Hydrogen in a hard sphere with a transverse electric field and a magnetic field

In atomic units and without spin, H = ½(p + A)² − 1/r + 20x, with A = 2(−y, x, 0), in the continuum ball r < 1, with ψ = 0 at its wall. Enclose E, the lowest level with odd parity in z. Levels are counted within that sector.

Bounds are rounded outwards (lower ones and floors down, upper ones up). Gaps come from the printed numbers.

Split off U = 20x + 2(x² + y²), which is at least −20 in the ball. The rest, including 2L_z, separates, and local energies bound its first levels:
level | orbital (m) | at least | with U = −20
1 | 2p (0) | 8.22 | −11.78
2 | 3d (−1) | 12.96 | −7.04
3 | 3d (1) | 16.96 | −3.04
4 | 4f (−2) | 18.89 | −1.11
5 | 4f (0) | 22.89 | 2.89
6 | 5g (−3) | 26.03 | 6.03
7 | 4f (2) | 26.89 | 6.89
8 | 3p (0) | 27.47 | 7.47
9 | 5g (−1) | 30.03 | 10.03
10 | 5g (1) | 34.03 | 14.03
11 | 6h (−4) | 34.37 | 14.37
12 | 4d (−1) | 37.31 | 17.31

Try f = r(1 − r)Y(1, 0), where Y(ℓ, m) are normalized spherical harmonics with Condon–Shortley signs.
  xY(1, 0) = r[−(√10/10)Y(2, 1) + (√10/10)Y(2, −1)], and ⟨r⟩ = 5/8.
  (x² + y²)Y(1, 0) = r²[(2/5)Y(1, 0) − (2√21/35)Y(3, 0)], and ⟨r²⟩ = 5/12.
With ⟨½p²⟩ = 21/2 and ⟨1/r⟩ = 7/4, E ≤ 10.5 − 1.75 + 1/3 ≤ 9.09, and the variance is 66.52. Temple's bound E ≥ ⟨H⟩ − variance/(ρ − ⟨H⟩) needs a floor ρ under level 2 but above ⟨H⟩, and −7.04 is too low.

To raise it, replace U by sU − 20(1 − s), so that every level rises with s. A floor ρ for one level then stays valid at larger s. There, each negative root of (H − ρ)v = μ(H − ρ)²v in a basis gives a floor ρ + 1/μ for one of the levels below (Lehmann). With 455 polynomials, and each s chosen beforehand from their Ritz values:
s | floor used | new floors, from level 1 | seconds, given the matrices
0.1 | 17.31 for level 12 | −9.80, −5.01, −1.01, 0.95, 4.92, 8.10, 8.94, 9.48, 12.07, 16.07, 16.45 | 0.08
0.25 | 16.07 for level 10 | −7.00, −2.04, 1.94, 3.99, 7.91, 11.19, 11.97, 12.45, 15.10 | 0.08
0.35 | 15.10 for level 9 | −5.23, −0.12, 3.85, 6.00, 9.86, 13.24, 13.96, 14.40 | 0.08
0.5 | 13.24 for level 6 | −2.72, 2.67, 6.64, 8.96, 12.72 | 0.08
0.65 | 12.72 for level 5 | −0.36, 5.35, 9.34, 11.85 | 0.08
0.75 | 11.85 for level 4 | 1.14, 7.08, 11.09 | 0.08
0.95 | 11.09 for level 3 | 4.01, 10.40 | 0.07
With ρ = 10.40 as the floor for level 2, the single function f gives about 9.083 − 66.52/1.317, so E ≥ −42. Three orthogonal functions, each normalized, do better:
function | row of H | row of H² | coefficient
r(1 − r)Y(1, 0) | 9.08, −4.08, 4.08 | 149.0, −123.1, 106.8 | 5
r²(1 − r)Y(2, 1) | −4.08, 19.08, 0 | −123.1, 559.0, −29.1 | 1
r²(1 − r)Y(2, −1) | 4.08, 0, 15.08 | 106.8, −29.1, 422.3 | −2
That mixture has ⟨H⟩ ≈ 184/30 ≈ 6.13, ⟨H²⟩ ≈ 2722.6/30 ≈ 90.8 and variance 53.2, so −7 ≤ E ≤ 7.

Lehmann's lower bound is Temple's for the best mixture. Here it and Ritz's upper bound use polynomials in r, x, y and z that vanish at the wall, and Δ ≈ 6.50 is the distance to level 2.
degree | functions | Lehmann from 10.40 | Ritz | gap/Δ | seconds, given the matrices
2 | 1 | −42 | 10 | 8.0 | 0.003
3 | 4 | 0.5 | 5.9 | 0.83 | 0.003
4 | 10 | 4.13 | 4.95 | 0.13 | 0.003
5 | 20 | 4.59 | 4.74 | 0.023 | 0.003
6 | 35 | 4.679 | 4.709 | 0.0046 | 0.004
8 | 84 | 4.70602 | 4.70627 | 3.8e-5 | 0.007
10 | 165 | 4.70625370 | 4.70625436 | 1.0e-7 | 0.02
The first floor, −7.04, is below E itself.

The best function has ⟨x⟩ ≈ −0.337 (f has 0) and ⟨x² + y²⟩ ≈ 0.225 (f has 0.167), and its largest weights are 0.6096 on Y(1, 0), 0.2448 on Y(2, −1), 0.0851 on Y(2, 1), 0.0373 on Y(3, −2) and 0.0139 on Y(3, 0) (uncertified).

Scaling the applied fields:
factor | steps in s | level 2's floor before | after | lower | upper
0.1 | 1 | 12.76 | 14.75 | 8.1831 | 8.1832
0.3 | 1 | 8.36 | 14.21 | 7.8679 | 7.8680
0.7 | 6 | −0.44 | 12.71 | 6.3963 | 6.3964
1 | 7 | −7.04 | 10.40 | 4.7062 | 4.7063
At factor 1.3 no bound was found.